Stability against breakup of charges (−2, −1, +2, +1) of masses (10, 1.5, 1, 1) in a plane

Four point charges move in a continuous plane, with H = Σ pᵢ²/2mᵢ + Σᵢ<ⱼ qᵢqⱼ/rᵢⱼ and ħ = 1. Particles 1 to 4 have charges −2, −1, +2, +1 and masses 10, 1.5, 1, 1. E is the bottom of the spectrum, at zero total momentum. Labels such as 13 name groups of particles. Is there a bound state, and by how much?

All bounds are rounded outwards (lower ones down, upper ones up), with T and the required −V rounded up. Percentages come from the printed numbers and, except the first trial function's, are rounded down.

By the HVZ theorem the continuum starts at the lowest breakup into two fragments. A trial energy proves binding only against lower bounds on those. A fragment with no attraction counts as 0, and a pair with attraction −g/r and ν = 1/mᵢ + 1/mⱼ has −2g²/ν. Triples are bounded below by a verified local energy (Barta) or by their pairs. Upper bounds come from Gaussians or from their own breakups. Rounded outwards:
13: g = 4, ν = 1.1, energy [−29.091, −29.090]
14: g = 2, ν = 1.1, energy [−7.273, −7.272]
23: g = 2, ν = 5/3, energy −4.8
24: g = 1, ν = 5/3, energy −1.2
123: [−29.200, −29.090], not shown to be below its pair 13
124: [−7.286, −7.272], not shown to be below its pair 14
134: [−29.163, −29.090], not shown to be below its pair 13
234: [−4.808, −4.800], not shown to be below its pair 23

The breakups are:
fragments | their charges | energy
13 + 24 | 0, 0 | [−30.291, −30.290]
134 + 2 | +1, −1 | [−29.163, −29.090]
123 + 4 | −1, +1 | [−29.200, −29.090]
14 + 23 | −1, +1 | [−12.073, −12.072]
124 + 3 | −2, +2 | [−7.286, −7.272]
234 + 1 | +2, −2 | [−4.808, −4.800]
12 + 34 | −3, +3 | 0
The lowest is 13 + 24.

A first trial function is exp(−Σ aᵢⱼrᵢⱼ²), with a₁₃ = 21, a₁₄ = 0.035, a₂₃ = 0.015, a₂₄ = 0.56 and the rest zero. Its kinetic energy is Σaν ≈ (21 × 1.1 + 0.035 × 1.1 + 0.015 × 5/3 + 0.56 × 5/3) ≈ 24.1. Each ⟨1/r⟩ is √(2π/Ω), where Ω is the pair's resistance in a network of conductances aᵢⱼ: Ω₁₂ = 20.86, Ω₁₃ = 0.04760, Ω₁₄ = 20.16, Ω₂₃ = 20.88, Ω₂₄ = 1.753, Ω₃₄ = 20.18. The potential energy is 2 × 0.5488 − 4 × 11.49 − 2 × 0.5583 − 2 × 0.5486 − 1.893 + 2 × 0.5580 ≈ −47.9. The total, about −23.8, is 21% short of −30.291.

Sums of such Gaussians, with every aᵢⱼ locally optimized as a random search adds terms, under a growing cap on their widths, give in ball arithmetic the upper bounds U. Margins are relative, and rounded down.
Gaussians | U | margin below −30.291 | seconds
1 | −23.7 | −21.8% | 0.1
3 | −29.6 | −2.29% | 0.3
8 | −30.1 | −0.631% | 0.7
20 | −30.285 | −0.0199% | 1.5
60 | −30.357 | 0.217% | 3.2
200 | −30.369 | 0.257% | 11
With one Gaussian, this search's gain over the function above is lost in the rounding.

U first passes −30.291 with 60 Gaussians. The system is bound, by at least 0.0780. A separate splitting of H into triples gives E ≥ −31.25, so the binding energy is at most 0.960.

In the last trial state (⟨1/r⟩ is rounded so as to raise the energy, and ⟨r⟩ is uncertified):
pairs | qᵢqⱼ | ⟨1/r⟩ | ⟨r⟩ | ⟨r⟩ of the pair alone
12 | +2 | 1.4453 | 1.29 | –
13 | −4 | 14.413 | 0.139 | 0.138
14 | −2 | 1.7255 | 1.31 | 0.275
23 | −2 | 1.5570 | 1.29 | 0.417
24 | −1 | 2.4504 | 0.804 | 0.833
34 | +2 | 1.5205 | 1.32 | –
Its potential energy is thus V ≤ −60.735, and its kinetic energy is found to be T ≤ 26.577/m₁ + 0.93709/m₂ + 26.096/m₃ + 0.99202/m₄. For other masses the same state, best dilated, gives E ≤ −V²/(4T). That proves binding if it's below each breakup whose fragments don't have opposite charges, since a 1/r tail binds any that do. For example:
change | T | E ≤ | those breakups ≥ | verdict
m₁ × 0.8 | 31.035 | −29.71 | −29.65 (13 + 24) | bound
m₁ × 1.25 | 29.839 | −30.90 | −30.83 (13 + 24) | bound
m₂ × 0.8 | 30.527 | −30.20 | −30.19 (13 + 24) | bound
m₂ × 1.25 | 30.246 | −30.48 | −30.40 (13 + 24) | bound
m₃ × 0.8 | 36.895 | −24.99 | −24.91 (13 + 24) | bound
m₃ × 1.25 | 25.152 | −36.66 | −36.76 (13 + 24) | undecided
m₄ × 0.8 | 30.619 | −30.11 | −30.14 (13 + 24) | undecided
m₄ × 1.25 | 30.173 | −30.56 | −30.46 (13 + 24) | bound
At the original masses it's enough that −V ≥ 60.662 > √(4 × 30.371 × 30.291). The repulsions add up to at most 5.932 and can only raise thresholds, so they could all be 1.2% stronger.